Landau levels with both Rashba and Dresselhaus coupling

An electron in the continuum plane has H = ½π² + 0.2(σ_xπ_y − σ_yπ_x) + ½(σ_xπ_x − σ_yπ_y) − 0.2σ_z, with π = p + (−y, x) for a field B = 2, Pauli matrices σ and ħ = m = e = 1. With n the Landau index, the parity (−1)ⁿσ_z is conserved. Enclose E, the lowest Landau level of parity −1.

Bounds, including intermediate ones, are rounded outwards (lower ones down, upper ones up). Relative gaps and percentages come from the printed numbers.

The state (n, σ_z) has energy 2(n + ½) − 0.2σ_z. The Rashba term joins (n, ↑) to (n + 1, ↓), with the squared element 2·2·0.2²(n + 1) = 0.16(n + 1). The Dresselhaus term joins (n, ↓) to (n + 1, ↑), with (n + 1). The sector is a chain with energies aᵢ and bonds bᵢ from i to i + 1:
i | n, spin | aᵢ | bᵢ²
0 | 0, ↓ | 1.2 | 1
1 | 1, ↑ | 2.8 | 0.32
2 | 2, ↓ | 5.2 | 3
3 | 3, ↑ | 6.8 | 0.64
4 | 4, ↓ | 9.2 | 5
5 | 5, ↑ | 10.8 | 0.96
6 | 6, ↓ | 13.2 | 7
7 | 7, ↑ | 14.8 | 1.28

Completing the square on the lowering operator leaves 1 − 0.2 − 0.08 = 0.72 for ↑ and 1 + 0.2 − 0.5 = 0.7 for ↓, so H ≥ 0.7.

Cutting the chain gives upper bounds. For lower bounds, Cauchy–Schwarz trades each bond b of the tail for shifts −w and −b²/w of its two sites. If the tail then stays above ε, there are at most as many levels below ε as negative pivots dᵢ = aᵢ − ε − bᵢ²/dᵢ₊₁.

Keep 3 sites, with w alternating between 0.5 and 0.081 from b₂ on. Site 3 becomes 6.8 − 0.081 − 3/0.5 ≥ 0.7190, and site 4 becomes 9.2 − 0.5 − 0.64/0.081 ≥ 0.7987. Every two sites these rise by 0 and 0.049. At ε = 0.7039:
  d₂ = 4.4961 − 0.5 ≈ 3.9961
  d₁ = 2.0961 − 0.32/3.9961 ≈ 2.016022
  d₀ = 0.4961 − 1/2.016022 ≈ 0.000074
With no negative pivots, E ≥ 0.7039. The plain cut at ε = 0.7058 has
  d₂ = 4.4942
  d₁ = 2.0942 − 0.32/4.49 ≈ 2.023
  d₀ = 0.4942 − 1/2.023 ≈ −0.00012
With one negative pivot, E ≤ 0.7058.

Keep 6 sites, with w alternating between 0.081 and 0.5 from b₅ on. Site 6 becomes 13.2 − 0.5 − 0.96/0.081 ≥ 0.848148148, and site 7 becomes 14.8 − 0.081 − 7/0.5 ≥ 0.719000000. Every two sites these rise by 0.049 and 0. At ε = 0.703964113:
  d₅ = 10.096035887 − 0.081 ≈ 10.015036
  d₄ = 8.496035887 − 5/10.015036 ≈ 7.9967866
  d₃ = 6.096035887 − 0.64/7.9967866 ≈ 6.01600374
  d₂ = 4.496035887 − 3/6.01600374 ≈ 3.9973659842
  d₁ = 2.096035887 − 0.32/3.9973659842 ≈ 2.01598317197
  d₀ = 0.496035887 − 1/2.01598317197 ≈ 0.00000000044
With no negative pivots, E ≥ 0.703964113. The plain cut at ε = 0.703964127 has
  d₅ = 10.096035873
  d₄ = 8.496035873 − 5/10.096035873 ≈ 8.00079199086
  d₃ = 6.096035873 − 0.64/8.00079199086 ≈ 6.01604379212
  d₂ = 4.496035873 − 3/6.01604379212 ≈ 3.99736929017
  d₁ = 2.096035873 − 0.32/3.99736929017 ≈ 2.015983224177
  d₀ = 0.496035873 − 1/2.015983224177 ≈ −0.00000000072
With one negative pivot, E ≤ 0.703964127.

In exact arithmetic, with gaps relative to the cyclotron energy 2:
sites | first w | lower | upper | relative gap | seconds
1 | 0.5 | 0.69 | 1.21 | 0.26 | 0.03
2 | 0.081 | 0.703 | 0.720 | 0.0085 | 0.03
3 | 0.5 | 0.7039 | 0.7058 | 9.5e-4 | 0.03
4 | 0.081 | 0.703963 | 0.703990 | 1.4e-5 | 0.03
5 | 0.5 | 0.7039641 | 0.7039657 | 8.0e-7 | 0.04
6 | 0.081 | 0.703964113 | 0.703964127 | 7.0e-9 | 0.03

The eigenstate's weights on sites 0 to 5 are about 0.7991, 0.1966, 0.0039, 3.3e-4, 3.3e-6 and 1.6e-7 (uncertified). They give ⟨σ_z⟩ ≈ −0.606. Second-order perturbation theory from site 0 gives 1.2 − 1/1.6 ≈ 0.575, which is below the best lower bound by 6.4% of 2.

The first three levels of each parity:
parity | level | lower | upper
+1 | 1 | 0.71922 | 0.71923
+1 | 2 | 2.41687 | 2.41688
+1 | 3 | 5.21888 | 5.21889
−1 | 1 | 0.70396 | 0.70397
−1 | 2 | 3.08219 | 3.08220
−1 | 3 | 4.24091 | 4.24092
The ground level has parity −1, and the first gap lies between 0.01525 and 0.01527, against 0.4 without spin–orbit coupling.